C–H stretches of methyl isothiocyanate with 3 quanta

In methyl isothiocyanate (SMILES CN=C=S), take 3 C–H bonds that share their C atom, and no other motion. With Δrᵢ a bond's extension and Morse parameters a = (1.96, 1.97, 1.97) Å⁻¹, let xᵢ = aᵢΔrᵢ ∈ ℝ, pᵢ = −i∂/∂xᵢ and yᵢ = 1 − exp(−xᵢ). Masses, angles and B3LYP/def2-SVP force constants, rounded, give in cm⁻¹

H = 69.7p₁² + 70.4(p₂² + p₃²) − 3.36(p₁p₂ + p₁p₃) − 3.41p₂p₃ + 34200y₁² + 33600(y₂² + y₃²) + 490(y₁y₂ + y₁y₃) + 460y₂y₃.

With eigenvalues E₀ ≤ E₁ ≤ … counted by multiplicity, enclose the cluster E₁₀ to E₁₉, in which the bonds share 3 quanta. All claims are about this model, not about experiment.

Bounds, including derived ones and the highest Ritz value, are rounded outwards (lower ones down, upper ones up), and the fraction paid for each cross term is rounded up. Percentages come from the printed numbers.

Uncoupled, the Morse levels are 3087.873(v + ½) − 69.7(v + ½)² for bond 1 and 3075.997(v + ½) − 70.4(v + ½)² for bonds 2, 3. In products of those states the cluster's diagonal energies are 12998.3 for |300⟩; 13265.8 for |210⟩, |201⟩; 13251.1 for |120⟩, |102⟩; 13392.9 for |111⟩; 12954.2 for |030⟩, |003⟩; 13237.7 for |021⟩, |012⟩. Moving one quantum gives elements such as ⟨300|H|210⟩ = −38.6, ⟨210|H|201⟩ = −24.9, ⟨210|H|120⟩ = −44.7, ⟨210|H|111⟩ = −32.8 and ⟨120|H|111⟩ = −33.9; for harmonic bonds 1 and 2 with a single quantum it would be −1.68·22.00 + 245/22.00 = −25.8, where 22.00 is the geometric mean of √(34200/69.7) and √(33600/70.4). The eigenvalues of this block are the usual local-mode estimate, and are not bounds.

To count levels, pay for each cross term out of its two squares (2|ab| ≤ a² + b²). That leaves (0.952, 0.951, 0.951) of the pᵢ² terms and (0.984, 0.985, 0.985) of the yᵢ² terms, so H is at least a sum of Morse oscillators with levels 2988.653(v + ½) − 66.3544(v + ½)² for bond 1 and 2977.106(v + ½) − 66.9504(v + ½)² for bonds 2, 3. It gives E₁₀ ≥ 12549.2, which is 387 too low. But it has just 20 states with at most 3 quanta, and the lowest of the others, |004⟩, proves E₂₀ ≥ 14990.7.

That is 1569 above the highest Ritz value in those 20 products, 13421.72, so Temple's inequality, with that Ritz vector's variance, gives E₁₉ ≥ 13410.88. For the other levels it would divide by spacings inside the cluster. Lehmann's method needs only the outer gap: if (H − λ)(H − 14990.7) is negative on a j-dimensional space, then E_(20−j) > λ. The table gives the distance between Lehmann's and Ritz's bounds before rounding (but with their floating-point margins), for three levels and for the widest in the cluster, which is also given relative to the cluster's spread of 482.

quanta in the basis | functions | E₀ | E₁₀ | E₁₉ | widest | widest/spread | time
≤ 3 | 20 | 0.0052 | 10 | 11 | 20 | 4.1% | 50 ms
≤ 5 | 56 | 7.2×10⁻⁵ | 1.8 | 1.6 | 3.3 | 0.68% | 80 ms
≤ 7 | 120 | 2.5×10⁻⁶ | 0.041 | 0.037 | 0.050 | 0.010% | 200 ms
≤ 9 | 220 | 8.6×10⁻⁷ | 0.0019 | 0.0012 | 0.0020 | 0.00041% | 800 ms

The best enclosures are 4566.94823 ≤ E₀ ≤ 4566.94824 and the following. The last column is the Ritz state's weight on products with all quanta in one bond, uncertified.

level | enclosure | block's eigenvalue | which is | weight
E₁₀ | [12936.6768, 12936.6788] | 12940.28 | too high | 0.94
E₁₁ | [12940.8314, 12940.8334] | 12944.30 | too high | 0.96
E₁₂ | [12982.2279, 12982.2298] | 12985.81 | too high | 0.95
E₁₃ | [13161.4383, 13161.4404] | 13166.07 | too high | 0.07
E₁₄ | [13212.1637, 13212.1653] | 13215.96 | too high | 0.02
E₁₅ | [13219.8625, 13219.8642] | 13223.62 | too high | 0.02
E₁₆ | [13285.2714, 13285.2728] | 13287.70 | too high | 0.01
E₁₇ | [13295.9657, 13295.9672] | 13298.42 | too high | 0.02
E₁₈ | [13323.4605, 13323.4617] | 13325.59 | too high | 0.0005
E₁₉ | [13418.7201, 13418.7214] | 13421.31 | too high | 0.002

The same calculation encloses the lower clusters. The lowest 3 levels of a cluster span [79.179, 79.180] with 1 quantum, [47.313, 47.314] with 2 and [45.549, 45.553] with 3. So for these C–H bonds the span provably shrinks from 1 to 3 quanta.

Gaps and ratios use the printed bounds unless stated. Intermediate decimals and uncertified values are each rounded from full precision.